TM gap above band 4 of a rectangular photonic crystal of round rods, with plane group pg

Light in the plane of an infinite crystal obeys −∇²E = (2πν)² εE, for the field perpendicular to the plane, where ν is 1 over the vacuum wavelength. The cell is spanned by perpendicular vectors of lengths 1 and 0.8. With centres in fractional coordinates, ε = 16 in discs of radius 0.07 centred at (0.3, 0.55) and (0.7, 0.05); ε = 16 in discs of radius 0.14 centred at (0.1, 0.9) and (0.9, 0.4); and ε = 2 elsewhere. Bound max ν₄(k) and min ν₅(k) over the Brillouin zone.

Bounds, including that on |k|, are rounded outwards (lower ones down, upper ones up). So are the percentages that bound gap/midgap, which come from the printed bounds on ν.

Wave vectors are listed in the reciprocal basis, so exp(2πi G·r) is periodic for integers G = (h, j), and |G|² = h² + 1.5625j². The discs fill f = 2×π×0.07²/0.8 ≈ 0.03848 and 2×π×0.14²/0.8 ≈ 0.15394 of the cell. So ε has mean 4.694 and Fourier coefficients 14 × Σ f F S, where F = 2J₁(x)/x at x = 2π|G| × radius, and S is the mean of exp(−2πi G·r) over the centres. These are the first few, with each entry calculated from unrounded values:

G | G² | x | F | S | coefficient
(1, 0) | 1 | 0.44, 0.88 | 0.976, 0.906 | −0.309, 0.809 | 1.418
(0, 1) | 1.5625 | 0.55, 1.10 | 0.963, 0.856 | 0, 0 | 0
(1, 1) | 2.5625 | 0.70, 1.41 | 0.939, 0.772 | 0.294 + 0.905i, 0.345 − 0.476i | 0.723 − 0.333i
(2, 0) | 4 | 0.88, 1.76 | 0.906, 0.660 | −0.809, 0.309 | 0.044
(2, 1) | 5.5625 | 1.04, 2.07 | 0.871, 0.550 | −0.182 − 0.559i, 0.559 − 0.769i | 0.578 − 1.175i
(0, 2) | 6.25 | 1.10, 2.20 | 0.856, 0.506 | 0.809 − 0.588i, 0.309 + 0.951i | 0.710 + 0.765i
(1, 2) | 7.25 | 1.18, 2.37 | 0.835, 0.445 | −0.25 + 0.182i, 0.25 + 0.769i | 0.127 + 0.819i

Write [g] for a function's matrix in the kept plane waves. Ritz's method, with [ε], gives upper bounds. By Cauchy–Schwarz, multiplication by a positive g is at least the operator that is [1/g]⁻¹ on those waves and 0 on the rest. Apply that to g = c − ε, with a constant c > 16. The omitted waves then decouple and see ε = c. So replacing [ε] by c − [1/g]⁻¹ gives lower bounds, so long as each omitted wave has |k + G|² ≥ cν².

Symmetry and time reversal leave 1/4 of the zone, a quadrilateral with corners Γ = (0, 0), X = (1/2, 0), Y = (0, 1/2) and S = (1/2, 1/2). There |k| ≤ 0.8004, so c = (least omitted |G| − 0.8004)²/0.71², rounded down, serves up to ν = 0.71. Where a coarse search puts the edges:

waves | next G² | c | ν₄ at X | ν₅ at X | time
15 | 6.25 | 5.73 | ≤ 0.599, no lower bound | ≤ 0.650, no lower bound | 3 ms
47 | 18.0625 | 23.6 | [0.510, 0.569] | [0.557, 0.601] | 13 ms
133 | 55.0625 | 86.9 | [0.5555, 0.5599] | [0.5910, 0.5964] | 78 ms
353 | 140.5625 | 242 | [0.5584, 0.5595] | [0.59438, 0.59532] | 0.98 s

With 353 waves, the symmetry points and corners have:

k | vacuum ν² | ν₄ | ν₅
Γ | 0, 1 (×2), 25/16 (×2) | [0.500, 0.502] | [0.598, 0.600]
X | 1/4 (×2), 29/16 (×4) | [0.558, 0.560] | [0.594, 0.596]
Y | 0.39 (×2), 1.39 (×4) | [0.485, 0.487] | [0.606, 0.608]
S | 0.64 (×4), 2.64 (×4) | [0.427, 0.429] | [0.660, 0.662]

The quadratic form is convex in k. So on a triangle, the top Ritz value in the centre's four lowest states is greatest at a corner, and bounds ν₄ from above. Five triangles give ν₄ ≤ 0.5832:

corners | its ν there
Γ, Y, S | 0.5826, 0.5241, 0.5202
Γ, (1/4, 0), (1/4, 1/4) | 0.5130, 0.5439, 0.5409
(1/4, 0), X, (1/4, 1/4) | 0.5467, 0.5758, 0.5332
(1/4, 1/4), X, (1/2, 1/4) | 0.5256, 0.5832, 0.5275
(1/4, 1/4), (1/2, 1/4), S | 0.5358, 0.5224, 0.4428

For ν₅, take the lower-bound form, replace it by its tangent in k at the centre, and add a large penalty, of rank four, on its own four lowest states there. The least eigenvalue is then at most ν₅², and concave in k, so it's least at a corner. Five triangles give ν₅ ≥ 0.5618:

corners | its ν there
Γ, Y, (1/4, 1/4) | 0.5618, 0.5643, 0.6057
Γ, X, (1/4, 1/4) | 0.5775, 0.5772, 0.6029
(1/4, 1/4), Y, S | 0.6041, 0.5697, 0.6462
(1/4, 1/4), X, (1/2, 1/4) | 0.6106, 0.5741, 0.6187
(1/4, 1/4), (1/2, 1/4), S | 0.6015, 0.6211, 0.6522

Now bisect the worst cell repeatedly, each half keeping its parent's bound if that is better.

triangles | max ν₄ ≤ | min ν₅ ≥ | gap/midgap ≥ | time
2 + 2 | 0.5864 | 0.5412 | not proved | 0.6 s
5 + 5 | 0.5832 | 0.5618 | not proved | 2.0 s
20 + 20 | 0.5597 | 0.5910 | 5.4% | 9.0 s
80 + 80 | 0.5595 | 0.5943 | 6.0% | 35 s

So 0.5595 < ν < 0.5943 has no TM mode. Conversely ν₄ ≥ 0.5584 at X and ν₅ ≤ 0.59532 there too, which encloses both edges and limits the ratio to 6.5%. Before rounding, the cutoff's uncertainty in those two levels makes up nearly all of the enclosures' combined width. Those two Ritz states hold 82% and 76% of their electric energy where ε = 16.

TE modes fill this gap: band 4 runs from below 0.5 at S to above 0.687 at X.

With 147 waves and other sizes:

radius | max ν₄ | min ν₅
0.055, 0.125 | [0.616, 0.625] | [0.646, 0.656]
0.065, 0.135 | [0.572, 0.580] | [0.606, 0.615]
0.075, 0.145 | [0.535, 0.542] | [0.571, 0.579]
0.085, 0.155 | [0.504, 0.511] | [0.539, 0.546]